Two spin-½ fermions in a double well, in one dimension

Two spin-½ fermions (ħ = m = 1) move in the continuum on the whole line, in the potential v(x) = −3/cosh²((x + 1.25)/0.75) − 3/cosh²((x − 1.25)/0.75). They have the Gaussian repulsion w(r) = exp(−4r²). E is the lowest singlet, and E′ the lowest triplet.

Bounds, including those on v, orbital energies and Onsager's cost, are rounded outwards (lower ones down, upper ones up). Gaps come from the printed numbers.

Cutting the line at ±6 with Neumann conditions can only lower E, and v ≥ −0.001 outside. With one or two particles out there, their repulsion dropped and the rest bounded as below, the energy is at least −1.885 − 0.001 = −1.886 or −2 × 0.001 = −0.002. So a lower bound for |x| < 6 holds on the whole line, up to −1.886.

Inside the cuts, orbitals 1 to 4 have energies of at least −1.885, −1.692, −0.283, 0.006. Dropping w gives E ≥ −2 × 1.885 = −3.770.

Onsager: w is positive definite, so the two particles with countercharges 0.5 and 0.5 at −1.25 and 1.25 have energy ≥ 0, self-terms included. In place of their repulsion, v gains 0.5w(|x + 1.25|) + 0.5w(|x − 1.25|), at a cost of ½(2 + 0.5² + 0.5²)w(0) + 0.25w(2.5) ≤ 1.251. The new levels inside the cuts give E ≥ −2 × 1.625 − 1.251 = −4.501, worse than dropping w.

A preliminary trial state gives E ≤ −3.65. Bazley's inequality w ≥ P[P(w + c)⁻¹P]⁻¹P − c holds for any projection P and shift c > 0. If P keeps the orbital products with energy under the cutoff −3.65 + c, all others stay at or above −3.65, and a finite matrix gives the bound. For the orbitals (1,1) alone, ⟨w⟩ ≈ 0.213 would become 1/12.85 − 0.05 ≈ 0.028 at c = 0.05. The cutoff −3.6 keeps one singlet and gives −3.742. The best trial state's main configurations in the first eight orbitals have these uncertified weights.
orbitals | energy | in that matrix's lowest state | in the best trial state (hard-wall orbitals)
(1,1) | −2 × 1.885 = −3.770 | 1.0000 | 0.8550
(2,2) | −2 × 1.692 = −3.384 | left out | 0.1436
(1,3) | −1.885 − 0.283 = −2.168 | left out | 0.0004
(3,3) | −2 × 0.283 = −0.566 | left out | 0.0003
(2,4) | −1.692 + 0.006 = −1.686 | left out | 0.0003
all others | – | under 0.0005 | 0.0004

Rayleigh–Ritz with walls at ±6 gives upper bounds, and gaps are relative to w's effect, 0.119.
c | cutoff | Neumann states | lower | upper | gap | time
0.05 | −3.6 | 1 | −3.75 | −3.55 | 168% | 40 ms
1.5 | −2.15 | 4 | −3.658 | −3.647 | 9.2% | 30 ms
3 | −0.65 | 15 | −3.6533 | −3.6479 | 4.5% | 30 ms
5 | 1.35 | 41 | −3.6518 | −3.6497 | 1.8% | 30 ms
10 | 6.35 | 104 | −3.65106 | −3.65063 | 0.36% | 50 ms
30 | 26.35 | 345 | −3.6509297 | −3.6509220 | 0.0065% | 0.14 s
So −3.6509297 ≤ E ≤ −3.6509220. The trial state has ⟨w⟩ ≈ 0.0587 and largest natural occupations 1.711, 0.288, 0.001, under 0.001, with 1.00 and 1.00 particles nearest to x = −1.25 and 1.25.

The same method encloses the other state.
state | bound without w (inside the cuts) | main orbitals and weight | lower | upper | minus E
lowest triplet | −3.577 | (1,2), over 99% | −3.5727206 | −3.5727163 | [0.0782014, 0.0782134]

Other repulsions give:
w | E | E′ − E
0.1 exp(−4r²) | [−3.74944, −3.74943] | [0.17325, 0.17327]
0.25 exp(−4r²) | [−3.72388, −3.72387] | [0.14829, 0.14831]
0.5 exp(−4r²) | [−3.69128, −3.69127] | [0.11666, 0.11669]
1.5 exp(−4r²) | [−3.62801, −3.62799] | [0.05705, 0.05709]